Which solvable potential comes closest to the attractive Hellmann potential?

In the continuum in three dimensions, H = −½∇² + V(r) in atomic units, with V(r) = −(1 + 4e^(−0.2r))/r. With n radial nodes, bound the levels (n = 0, ℓ = 1), (n = 1, ℓ = 0), (n = 0, ℓ = 2) and (n = 2, ℓ = 0) by pointwise comparison with solvable potentials. Errors, in brackets, are relative to the binding energy.

Bounds are rounded outwards (lower ones down, upper ones up). Errors and the gap come from the printed numbers.

Let U be V plus the centrifugal term. If U − W ≥ c everywhere, min–max puts each level above c plus W's level, and U − W ≤ c puts it below. Each c is proved in interval arithmetic, for rounded parameters. Only some of the forms tried are listed. On each side the last is the best, leaving aside any that barely improves on a simpler one. Errors are measured from the middle of the node count's interval.

For n = 0, ℓ = 1, U = −(1 + 4e^(−0.2r))/r + 1/r², and a validated node count gives −2.39948 < E < −2.39947.
- The Kratzer form, W = ½[s(s − 1)/r² − b/r], has the level ½[−b²/(2n + 2s)²]. With s = 1.82 and b = 8.25: W = 0.7462/r² − 4.125/r and U − W ≥ 0, tightest at r ≈ 0.60 and ∞. Adding ½[−(8.25/3.64)²] ≈ −2.568 gives E ≥ −2.57 (7.1%).
- The Eckart form, W = ½[s(s − 1)α²/sinh²(αr) − bα coth(αr)], has the level ½[−b²/(2n + 2s)² − α²(n + s)²] if b > 2α(n + s)². With α = 0.2, s = 2 and b = 10: W = 0.04/sinh²(0.2r) − coth(0.2r) and U − W ≥ 0.80363, tightest at r ≈ 1.6. Adding ½[−(10/4)² − 0.4²] ≈ −3.20500 gives E ≥ −2.4014 (0.080%).
- Coulomb, with s = 2 and b = 9.91: W = 1/r² − 4.955/r and U − W ≤ 0.6831, tightest at r ≈ 0.79. Adding ½[−(9.91/4)²] ≈ −3.0690 gives E ≤ −2.385 (0.60%).
- Eckart, with α = 0.15, s = 2 and b = 9.96: W = 0.0225/sinh²(0.15r) − 0.747 coth(0.15r) and U − W ≤ 0.7517, tightest at r ≈ 0.75. Adding ½[−(9.96/4)² − 0.3²] ≈ −3.14505 gives E ≤ −2.3933 (0.26%).
- From above, the search found no gain from moving s away from 2 in the Coulomb form.
The gap is 0.34%. This is how far the two best curves lie from U:
r | 0.31 | 0.56 | 0.94 | 1.5 | 2.2
probability inside r | 2% | 15% | 50% | 86% | 98%
Eckart, below | 0.0061 | 0.0038 | 0.0014 | 0.00002 | 0.0012
Eckart, above | 0.0214 | 0.0022 | 0.0011 | 0.0106 | 0.0247

For n = 1, ℓ = 0, U = −(1 + 4e^(−0.2r))/r, and a validated node count gives −2.41318 < E < −2.41317.
- Coulomb, with s = 1 and b = 10: W = −5/r and U − W ≥ 0, tightest at r = ∞. Adding ½[−(10/4)²] ≈ −3.125 gives E ≥ −3.13 (30%).
- Kratzer, with s = 0.94 and b = 9.41: W = −0.0282/r² − 4.705/r and U − W ≥ 0, tightest at r ≈ 0.19 and ∞. Adding ½[−(9.41/3.88)²] ≈ −2.941 gives E ≥ −2.95 (22%).
- Eckart, with α = 0.2, s = 1 and b = 10: W = −coth(0.2r) and U − W ≥ 0.79055, tightest at r ≈ 1.5. Adding ½[−(10/4)² − 0.4²] ≈ −3.20500 gives E ≥ −2.4145 (0.055%).
- Coulomb, with s = 1 and b = 9.91: W = −4.955/r and U − W ≤ 0.6831, tightest at r ≈ 0.79. Adding ½[−(9.91/4)²] ≈ −3.0690 gives E ≤ −2.385 (1.2%).
- Eckart, with α = 0.15, s = 1 and b = 9.97: W = −0.74775 coth(0.15r) and U − W ≤ 0.7514, tightest at r ≈ 0.64. Adding ½[−(9.97/4)² − 0.3²] ≈ −3.1513 gives E ≤ −2.399 (0.59%).

For n = 0, ℓ = 2, U = −(1 + 4e^(−0.2r))/r + 3/r², and a validated node count gives −0.736586 < E < −0.736585.
- Eckart, with α = 0.18, s = 2.99 and b = 9.87: W = 0.09639162/sinh²(0.18r) − 0.8883 coth(0.18r) and U − W ≥ 0.769853, tightest at r ≈ 2.8. Adding ½[−(9.87/5.98)² − 0.5382²] ≈ −1.506908 gives E ≥ −0.73706 (0.064%).
- Coulomb, with s = 3 and b = 9.56: W = 3/r² − 4.78/r and U − W ≤ 0.5498, tightest at r ≈ 1.9. Adding ½[−(9.56/6)²] ≈ −1.2694 gives E ≤ −0.719 (2.4%).
- Eckart, with α = 0.14, s = 3 and b = 9.78: W = 0.0588/sinh²(0.14r) − 0.6846 coth(0.14r) and U − W ≤ 0.68742, tightest at r ≈ 1.9. Adding ½[−(9.78/6)² − 0.42²] ≈ −1.41665 gives E ≤ −0.7292 (1.0%).

For n = 2, ℓ = 0, U = −(1 + 4e^(−0.2r))/r, and a validated node count gives −0.77065 < E < −0.77064.
- Kratzer, with s = 0.9 and b = 9.25: W = −0.045/r² − 4.625/r and U − W ≥ −0.0003, tightest at r ≈ 0.24 and ∞. Adding ½[−(9.25/5.8)²] ≈ −1.27174 gives E ≥ −1.273 (65%).
- Eckart, with α = 0.19, s = 1 and b = 10: W = −0.95 coth(0.19r) and U − W ≥ 0.77774, tightest at r ≈ 2.5. Adding ½[−(10/6)² − 0.57²] ≈ −1.55134 gives E ≥ −0.7736 (0.38%).
- Coulomb, with s = 1 and b = 9.55: W = −4.775/r and U − W ≤ 0.5472, tightest at r ≈ 1.9. Adding ½[−(9.55/6)²] ≈ −1.2667 gives E ≤ −0.719 (6.7%).
- Eckart, with α = 0.14, s = 1 and b = 9.85: W = −0.6895 coth(0.14r) and U − W ≤ 0.6895, tightest at r ≈ 1.5 and ∞. Adding ½[−(9.85/6)² − 0.42²] ≈ −1.4357 gives E ≤ −0.746 (3.2%).

By these comparisons, the step from (n = 1, ℓ = 0) up to (n = 0, ℓ = 1) is between −0.003 and 0.022, which leaves their order open.